Sums of squares for a spin-½ chain of period two with XZ and X terms

Each cell n ∈ ℤ has two spins ½, with Pauli matrices (Xₙ, Yₙ, Zₙ) and (X′ₙ, Y′ₙ, Z′ₙ), and

H = Σₙ [−X′ₙZₙ₊₁ − 2 XₙZ′ₙ − 0.25 Xₙ].

Bound the ground-state energy per cell, e, by writing H as a constant plus squares.

Bounds are rounded outwards (lower ones down, upper ones up), but values after ≈ are rounded to the nearest. Gaps come from the printed numbers.

Term by term, e ≥ −3.25. Anticommuting terms do better: (−X′₁Z₂ − 2X₁Z′₁)² = 5, which leaves −0.25X₁, so e ≥ −0.25 − √5 ≥ −2.487.

A square A†A has a nonnegative mean, and a Pauli string's lies in [−1, 1]. Write ≃ for equality once summed over translates.
A = 8 − 3X₂ + 2Z′₂ − 4X′₁Z₂ − 6X₂Z′₂ + X′₁Z₂Z′₂ has A†A = 130 − 72X₂ + 60Z′₂ − 60X′₁Z₂ − 108X₂Z′₂ ≃ 130 − 72X₁ + 60Z′₁ − 108X₁Z′₁ − 60X′₁Z₂.
B = 6 + 2X₁ − 3Z′₁ − 5X₁Z′₁ − 3X′₁Z₂ + X₁X′₁Z₂ has B†B = 84 + 48X₁ − 56Z′₁ − 72X₁Z′₁ − 32X′₁Z₂.
The summand of H is then ≃ (7/660) A†A + (1/88) B†B − 7/3 − (7/220) X₁ − (2/55) X₁Z′₁, so e ≥ −7/3 − 7/220 − 2/55 = −317/132 ≈ −2.4015.

Matrix-product states of bond dimension χ give e ≤ −2.368937 (χ = 2) and −2.368951 (χ = 4 to 32). From its unrounded means, the best has ⟨A†A⟩ = 2.088 and ⟨B†B⟩ = 0.65. With their weights these contribute 0.0221 + 0.0074 = 0.0295 to its excess of about 0.0326 over −317/132, and the leftover strings the rest. The best product state found has −2.250000, which puts the correlation energy at about 0.118951. Gaps to −2.368951 below are fractions of that.

A semidefinite program finds the best squares built from all strings, of limited length, in a window of sites (ordered 1, 1′, 2, …), with leftover terms of H bounded by their size:

most factors | most sites spanned | window | strings | e ≥ | gap | time
1 | 1 | 4 | 13 | −3.031 | 557% | 0.02 s
1 | 1 | 12 | 37 | −3.031 | 557% | 0.02 s
2 | 2 | 4 | 40 | −2.389 | 17% | 0.01 s
2 | 2 | 10 | 112 | −2.3748 | 4.9% | 0.04 s
2 | 3 | 6 | 100 | −2.3718 | 2.4% | 0.04 s
3 | 3 | 4 | 112 | −2.389 | 17% | 0.03 s
3 | 3 | 6 | 208 | −2.36986 | 0.76% | 0.08 s
2 | 3 | 10 | 184 | −2.3710 | 1.7% | 0.07 s
3 | 3 | 8 | 304 | −2.369048 | 0.082% | 0.2 s
3 | 3 | 12 | 496 | −2.368971 | 0.017% | 0.6 s
3 | 4 | 6 | 397 | −2.36986 | 0.76% | 0.2 s
4 | 4 | 6 | 640 | −2.36986 | 0.76% | 0.6 s
4 | 4 | 8 | 1024 | −2.369010 | 0.050% | 3 s

So −2.368971 ≤ e ≤ −2.368951. The lower bound comes from the row (3, 3, 12), by a separate certificate that is not printed.

uncertified mean | best row's optimum | trial state
X′ₙZₙ₊₁ | 0.241 | 0.241
XₙZ′ₙ | 0.943 | 0.943
Xₙ | 0.970 | 0.970
Z′ₙ | 0.970 | 0.970